AlH₃ torsion in ammonia alane: the A–E splitting

The AlH₃ group of ammonia alane (SMILES [NH3+][AlH3-]) turns about its Al–N bond. In cm⁻¹, on 2π-periodic functions,

H = −8.39 d²/dφ² + V, V = 223(1 − cos 3φ)/2 + 3(1 − cos 6φ)/2.

V was fitted to MP2/def2-TZVPP energies along a relaxed scan, and F = 8.39 comes from the reduced moment of inertia; the rounded numbers define H.

H mixes the waves exp(imφ) only within a class of m modulo 3. Let E_A and E_E be the lowest levels for m ≡ 0 and m ≡ 1, and bound δ = E_E − E_A. All claims are about this model, not about experiment.

Bounds, including derived ones, are rounded outwards (lower ones down, upper ones up). Widths, ratios and the difference of two Ritz values come from the printed numbers.

With c = cos 3φ, V = 114.5 − 111.5c − 3c² ≥ 0. The positive function exp(bc) has local energy Hψ/ψ = V + 75.51(bc − b²(1 − c²)). At b = 0.74 that is 73.15072 − 55.6226c + 38.34928c², least at c = 0.725, so by Barta's inequality both levels are at least 52.98.

In plane waves the diagonal is 8.39m² + 113, and m is coupled to m ± 3 by −55.75 and to m ± 6 by −0.75. For E_E keep the 3 waves m = −2, 1, 4, whose diagonal entries are 146.56, 121.39, 247.24. The lowest eigenvector of this block is about (0.551, 0.797, 0.247), and gives E_E ≤ 65.59.

Since V ≥ 0 and E_E ≤ 65.6, on the omitted waves H − E_E is at least the diagonal matrix 8.39m² − 65.6, which is 144.15 at m = −5, 345.51 at m = 7, 471.36 at m = −8 and 773.4 at m = 10, and larger beyond. Eliminating them (a Schur complement) therefore takes at most Σₘ H_am H_mb/(8.39m² − 65.6) from the block, as a matrix in a and b. The corners lose 55.75²/144.15 + 0.75²/471.36 = 21.563 at m = −2 and 55.75²/345.51 + 0.75²/773.4 = 8.9963 at m = 4; the off-diagonal entries beside them lose 0.290 and 0.121, and the diagonal loses 0.00553 at m = 1. With 57.33 subtracted from its diagonal, the lowered block has the positive pivots 67.67, 17.64, 0.029. So E_E ≥ 57.33.

Keeping more waves of least |m| in each class gives:

waves | E_A | E_E | δ | width/final δ | time
1 | ≤ 113.0 | ≤ 121.4 | no bound | – | 1 ms
3 | [58.96, 63.13] | [57.33, 65.59] | [−6, 7] | 18 | 7 ms
5 | [60.325, 60.373] | [61.01, 61.15] | [0.63, 0.83] | 0.28 | 20 ms
7 | [60.33255, 60.33276] | [61.03811, 61.03884] | [0.70535, 0.70629] | 0.0013 | 20 ms
9 | [60.3325718, 60.3325723] | [61.0381857, 61.0381876] | [0.7056134, 0.7056158] | 3.4×10⁻⁶ | 50 ms

With 1 wave the omitted floor, 75.51 at |m| = 3, is not above the rounded upper bound 113, so E_A has no Schur bound. Barta's bound misses E_A by 7.4, or 10 times δ, and the Schur bound overtakes it with 3 waves. The two levels' brackets separate with 5 waves. The difference of two Ritz values is no bound: with 3 waves it is 2.5. For ammonia alane the splitting is 21.153 to 21.154 GHz, 0.0841 of the free rotor's value 8.39 cm⁻¹.

Changing one thing at a time:

change | waves | E_A | δ | lower end/0.7056134
AlD₃ (F = 7.28) | 9 | [56.761, 56.762] | [0.4158, 0.4160] | 0.589
AlT₃ (F = 6.91) | 9 | [55.479, 55.480] | [0.3390, 0.3391] | 0.480
cos 6φ term dropped | 9 | [59.223, 59.224] | [0.717487, 0.717489] | 1.02
coefficient 223 lowered to 190 | 9 | [55.107, 55.108] | [1.041, 1.042] | 1.48
coefficient 223 raised to 260 | 9 | [65.670, 65.671] | [0.4649, 0.4650] | 0.659

Without the term in cos 6φ H is Mathieu's operator with q = 223/75.51 ≈ 2.95325. The deep-well formula 453.06·√(2/π)·q^(3/4)·exp(−4√q) gives 0.8423, which is 1.17 times the certified 0.717487.

Gaps and ratios use the printed bounds unless stated. Intermediate decimals and uncertified values are each rounded from full precision. The final splitting is the row with 9 waves.